Interstitial ordering on the simple cubic lattice, with a hard core, V₂, V₃, V₄ and V₅

The infinite simple cubic lattice consists of the integer points (x, y, z), with metric R² = x² + y² + z². Each site has an occupation n = 0 or 1, and H = Σ V nᵢnⱼ, counting each pair once, with couplings labelled by symmetry class. No two particles may form a pair of class 1. The particles model guest atoms in the large cages of a perovskite framework, ignoring any lower symmetry of the host.

class | R² | example | pairs per site
1 | 1 | (0,0,0) to (1,0,0) | 3
2 | 2 | (0,0,0) to (1,1,0) | 6
3 | 3 | (0,0,0) to (1,1,1) | 4
4 | 4 | (0,0,0) to (2,0,0) | 3
5 | 5 | (0,0,0) to (2,1,0) | 12

Bound the least energy per site E₀ at each filling θ from 0 to close packing, for (V₂, V₃, V₄, V₅) = (12, −12, −1, 13), (6, 4, −5, 4), (6, 3, −2, 2), (5, 1, 1, −1) and (3, 1, 2, −1).

With spatial averages θ = ⟨n⟩ and P = ⟨nᵢnⱼ⟩, the energy per site is E = 6V₂P₂ + 4V₃P₃ + 3V₄P₄ + 12V₅P₅. An inequality that holds in every state of a small cluster can be averaged over all the cluster's symmetry images. That makes it a linear constraint on these moments in any configuration, periodic or not. Below, a, b, c, … are the values on a cluster's sites, in order, and brackets give the classes of their pairs. Coexisting domains of two structures attain the chord between their points (θ, E). Kanamori's method proves a chord to be E₀ by writing E minus the chord as a sum of nonnegative terms.

For (12, −12, −1, 13), E = 72P₂ − 48P₃ − 3P₄ + 156P₅. A search of periodic cells suggests these structures, with moments (θ, P₂, P₃, P₄, P₅):
I: the empty lattice; (0, 0, 0, 0, 0); E = 0
II: particles only at (0,0,0), with periods (1,1,1), (1,−1,1), (−1,1,1) (4-site cell); (1/4, 0, 1/4, 1/4, 0); E = −51/4
III: particles only where x + y + z ≡ 0 mod 2 (2-site cell); (1/2, 1/2, 0, 1/2, 0); E = 69/2

On the pair a (0,0,0), b (2,0,0) [in class 4], L₁ = ⟨b(1−a)⟩ = θ − P₄ ≥ 0.
On the right triangle a (0,0,0), b (1,1,0), c (0,0,1) [ac excluded; ab in class 2; bc in 3], the integer N = a−b+c has ⟨N⟩ = θ and ⟨N²⟩ = 3θ − 2P₂ − 2P₃, so N(N−1) ≥ 0 gives L₂ = θ − P₂ − P₃ ≥ 0.
Chord I–II is exact, as E + 51θ = 3L₁ + 48L₂ + 120P₂ + 156P₅ ≥ 0.
On the square a (0,0,0), b (1,0,0), c (0,1,0), d (1,1,0) [ab, ac, bd, cd excluded; ad, bc in 2], N = a+b+c+d has ⟨N⟩ = 4θ and ⟨N²⟩ = 4θ + 4P₂, so (N−1)(N−2) ≥ 0 gives L₃ = 1 − 4θ + 2P₂ ≥ 0.
Chord II–III is exact, as E − (189θ − 60) = 3L₁ + 48L₂ + 60L₃ + 156P₅ ≥ 0.
Also 1/2 − θ = L₂ + (1/2)L₃ + P₃, so III is close-packed.

So at chemical potential μ the ground state has θ = 1/4 for −51 < μ < 189. A linear program at fixed θ also bounds E₀, starting from the range that the one-site moment leaves each term alone (Fréchet's inequalities). The table gives its bound at the θ of II and III as larger clusters are admitted, and the worst gap there, relative to |E| = 69/2 of III.

θ | 1/4 | 1/2 | gap
each term alone (Fréchet) | −51/4 | −51/2 | 174%
plus L on ≤ 3 sites | −51/4 | −51/2 | 174%
plus L on ≤ 4 sites | −51/4 | 69/2 | 0

For (6, 4, −5, 4), E = 36P₂ + 16P₃ − 15P₄ + 48P₅. The candidates are:
I: θ = 0, E = 0
IV: particles only at (0,0,0), with periods (2,0,0), (0,2,0), (0,0,2) (8-site cell); (1/8, 0, 0, 1/8, 0); E = −15/8
V: particles only at (0,0,0), with periods (1,0,1), (1,0,−1), (0,2,0) (4-site cell); (1/4, 1/12, 0, 1/4, 0); E = −3/4
VI: particles only at (0,0,0), (1,1,0), (1,0,1), with periods (2,0,0), (0,2,0), (0,0,2) (8-site cell); (3/8, 1/4, 0, 3/8, 0); E = 27/8
III: θ = 1/2, E = 21/2

Chord I–IV is exact, as E + 15θ = 15L₁ + 36P₂ + 16P₃ + 48P₅ ≥ 0.
On the cube a (0,0,0), b (1,0,0), c (0,1,0), d (1,1,0), e (0,0,1), f (1,0,1), g (0,1,1), k (1,1,1), add these lines, whose means follow the arrows:
  −(a + b + c + d + e + f + g + k) → −8θ
  ad + af + ag + bc + be + bk + ce + ck + df + dg + ek + fg → 12P₂
  ak + bg + cf + de → 4P₃
Over 35 allowed states the least sum is −1, so L₄ = 1 − 8θ + 12P₂ + 4P₃ ≥ 0.
Chord IV–V is exact, as E − (9θ − 3) = 15L₁ + 3L₄ + 4P₃ + 48P₅ ≥ 0.
On the sites of L₄, add:
  −2(a + b + c + d + e + f + g + k) → −16θ
  ad + af + ag + bc + be + bk + ce + ck + df + dg + ek + fg → 12P₂
  ak + bg + cf + de → 4P₃
Over 35 allowed states the least sum is −3, so L₅ = 3 − 16θ + 12P₂ + 4P₃ ≥ 0.
Chord V–VI is exact, as E − (33θ − 9) = 15L₁ + 3L₅ + 4P₃ + 48P₅ ≥ 0.
Chord VI–III is exact, as E − (57θ − 18) = 15L₁ + 18L₃ + 16P₃ + 48P₅ ≥ 0.
So θ = 1/8 for −15 < μ < 9, θ = 1/4 for 9 < μ < 33 and θ = 3/8 for 33 < μ < 57. At θ = 1/2 the linear program's bound, with Fréchet's inequalities always kept, drops from 21/2 to 15/2 without L₃. No other single L matters there.

For (6, 3, −2, 2), E = 36P₂ + 12P₃ − 6P₄ + 24P₅. The candidates are:
I: θ = 0, E = 0
IV: θ = 1/8, E = −3/4
II: θ = 1/4, E = 3/2
VI: θ = 3/8, E = 27/4
III: θ = 1/2, E = 15

Chord I–IV is exact, as E + 6θ = 6L₁ + 36P₂ + 12P₃ + 24P₅ ≥ 0.
Chord IV–II is exact, as E − (18θ − 3) = 6L₁ + 3L₄ + 24P₅ ≥ 0.
Chord II–VI is exact, as E − (42θ − 9) = 6L₁ + 3L₅ + 24P₅ ≥ 0.
Chord VI–III is exact, as E − (66θ − 18) = 6L₁ + 18L₃ + 12P₃ + 24P₅ ≥ 0.
So θ = 1/8 for −6 < μ < 18, θ = 1/4 for 18 < μ < 42 and θ = 3/8 for 42 < μ < 66. At θ = 1/2 the linear program's bound drops from 15 to 12 without L₃. No other single L matters there.

For (5, 1, 1, −1), E = 30P₂ + 4P₃ + 3P₄ − 12P₅. The candidates are:
I: θ = 0, E = 0
VII: particles only at (0,0,0), with periods (2,0,0), (1,2,0), (1,0,2) (8-site cell); (1/8, 0, 0, 1/24, 1/24); E = −3/8
VIII: particles only where 3x + y + 2z ≡ 0 mod 7 (7-site cell); (1/7, 0, 1/28, 0, 1/28); E = −2/7
IX: particles only at (0,0,0), (2,1,0), (1,2,0), (1,0,1), (3,1,1), (0,2,1), (1,1,2), (0,1,3), with periods (2,2,2), (2,−2,2), (−2,2,2) (32-site cell); (1/4, 1/16, 1/16, 0, 1/8); E = 5/8
X: particles only where x + y − z ≡ 0 mod 3 (3-site cell); (1/3, 1/6, 1/12, 0, 1/6); E = 10/3
III: θ = 1/2, E = 33/2

On a (0,−1,0), b (−1,0,0), c (0,0,0), d (1,0,0), e (0,1,0), f (0,0,2) [ac, bc, cd, ce excluded; ab, ad, be, de in 2; ae, bd, cf in 4; af, bf, df, ef in 5], N = a+b+c+d+e−f has ⟨N⟩ = 4θ and ⟨N²⟩ = 6θ + 8P₂ + 2P₄ − 8P₅, so N(N−1) ≥ 0 gives L₆ = θ + 4P₂ + P₄ − 4P₅ ≥ 0.
Chord I–VII is exact, as E + 3θ = 3L₆ + 18P₂ + 4P₃ ≥ 0.
Chord VII–VIII is exact, as E − (5θ − 1) = L₄ + 3L₆ + 6P₂ ≥ 0.
On a (0,0,−1), b (1,0,−1), c (0,−1,0), d (1,−1,0), e (0,0,0), f (1,0,0), g (2,0,0), k (0,1,0), l (1,1,0), m (0,0,1), o (1,0,1), add:
  a + c + g + k + m → 5θ
  2(bg + dg + gl + go) + ac + ak + bd + bl + cm + do + km + lo − (af + cf + fk + fm) → 12P₂
  −(ad + al + bc + bk + co + dm + ko + lm) → −8P₃
  am + bo + ck + dl − eg → 3P₄
  −(ao + bm + cl + dk) − 2(ag + cg + gk + gm) → −12P₅
Over 210 allowed states the least sum is 0, so L₇ = 5θ + 12P₂ − 8P₃ + 3P₄ − 12P₅ ≥ 0.
Chord VIII–IX is exact, as E − ((17/2)θ − 3/2) = (3/2)L₄ + (9/4)L₆ + (1/4)L₇ ≥ 0.
On a (−1,−1,0), b (0,0,0), c (1,0,0), d (0,1,0) [bc, bd excluded; ab, cd in 2; ac, ad in 5], N = b+c+d−a has ⟨N⟩ = 2θ and ⟨N²⟩ = 4θ − 4P₅, so N(N−1) ≥ 0 gives L₈ = θ − 2P₅ ≥ 0.
On a (1,0,−1), b (0,−1,0), c (−1,0,0), d (0,0,0), e (0,1,0), f (1,0,1) [bd, cd, de excluded; ad, bc, ce, df in 2; ab, ae, bf, ef in 3; af, be in 4; ac, cf in 5], N = b+c+d+e−a−f has ⟨N⟩ = 2θ and ⟨N²⟩ = 6θ − 8P₃ + 4P₄ − 4P₅, so N(N−1) ≥ 0 gives L₉ = θ − 2P₃ + P₄ − P₅ ≥ 0.
Chord IX–X is exact, as E − ((65/2)θ − 15/2) = (5/2)L₅ + (9/2)L₈ + 3L₉ ≥ 0.
On (0,0,0), (2,0,0), (1,1,0) [ac, bc in 2; ab in 4], (a+b−c)(a+b−c−1) ≥ 0 gives L₁₀ = θ − 2P₂ + P₄ ≥ 0.
On (0,0,0), (1,0,0), (2,1,0) [ab excluded; bc in 2; ac in 5], (a+b−c)(a+b−c−1) ≥ 0 gives L₁₁ = θ − P₂ − P₅ ≥ 0.
On the tetrahedron a (−1,0,0), b (1,0,0), c (0,−1,1), d (0,1,1) [ac, ad, bc, bd in 3; ab, cd in 4], N = a+b+c+d has ⟨N⟩ = 4θ and ⟨N²⟩ = 4θ + 8P₃ + 4P₄, so (N−1)(N−2) ≥ 0 gives L₁₂ = 1 − 4θ + 4P₃ + 2P₄ ≥ 0.
Chord X–III is exact, as E − (79θ − 23) = 22L₃ + L₁₀ + 12L₁₁ + L₁₂ ≥ 0.
So θ = 1/8 for −3 < μ < 5, θ = 1/7 for 5 < μ < 17/2, θ = 1/4 for 17/2 < μ < 65/2 and θ = 1/3 for 65/2 < μ < 79. At θ = 1/2 the linear program's bound drops from 33/2 to 11 without L₃ and 27/2 without L₁₁. No other single L matters there.

For (3, 1, 2, −1), E = 18P₂ + 4P₃ + 6P₄ − 12P₅. The candidates are:
I: θ = 0, E = 0
XI: particles only where 4x − y − 2z ≡ 0 mod 9 (9-site cell); (1/9, 0, 0, 0, 1/36); E = −1/3
IX: θ = 1/4, E = −1/8
X: θ = 1/3, E = 4/3
III: θ = 1/2, E = 12

Chord I–XI is exact, as E + 3θ = 3L₆ + 6P₂ + 4P₃ + 3P₄ ≥ 0.
On a (−1,−1,0), b (0,−1,0), c (1,−1,0), d (−1,0,0), e (0,0,0), f (1,0,0), g (−1,1,0), k (0,1,0), l (1,1,0), m (0,−1,1), o (−1,0,1), p (0,0,1), r (1,0,1), s (0,1,1), t (0,0,2), add:
  b + d + f + k + t → 5θ
  am + ao + bd + bf + cm + cr + dk + fk + go + gs + lr + ls − (bp + dp + fp + kp) → 8P₂
  ap + cp + gp + lp → 4P₃
  ac + ag + cl + gl − et → 3P₄
  −(af + ak + bg + bl + bs + bt + cd + ck + dl + dr + dt + fg + fo + ft + km + kt) → −16P₅
Over 1,425 allowed states the least sum is 0, so L₁₃ = 5θ + 8P₂ + 4P₃ + 3P₄ − 16P₅ ≥ 0.
On a cluster of 22 sites, optimized weights (not listed), checked on all 14,437 allowed states, give L₁₄ = 13 − 76θ + 226P₂ + 168P₃ + 72P₄ − 100P₅ ≥ 0.
Chord XI–IX is not proved: E − ((3/2)θ − 747/1298) = (49/118)L₄ + (143/59)L₆ + (87/1298)L₁₃ + (8/649)L₁₄ + (3229/1298)P₄ ≥ 0 falls 49/649 short, at moments (101/649, 13/649, 3/2596, 0, 153/2596) for which no structure was found.
Chord IX–X is exact, as E − ((35/2)θ − 9/2) = (3/2)L₅ + (11/2)L₈ + L₉ + 5P₄ ≥ 0.
Chord X–III is exact, as E − (64θ − 20) = 19L₃ + 4L₁₀ + 12L₁₁ + L₁₂ ≥ 0.
So θ = 1/3 for 35/2 < μ < 64. This leaves out the structures next to an unproved chord. At θ = 1/2 the linear program's bound drops from 12 to 29/4 without L₃ and 9 without L₁₁. No other single L matters there.

The searches whose results were kept took 1 s, with candidate clusters and inequalities already listed.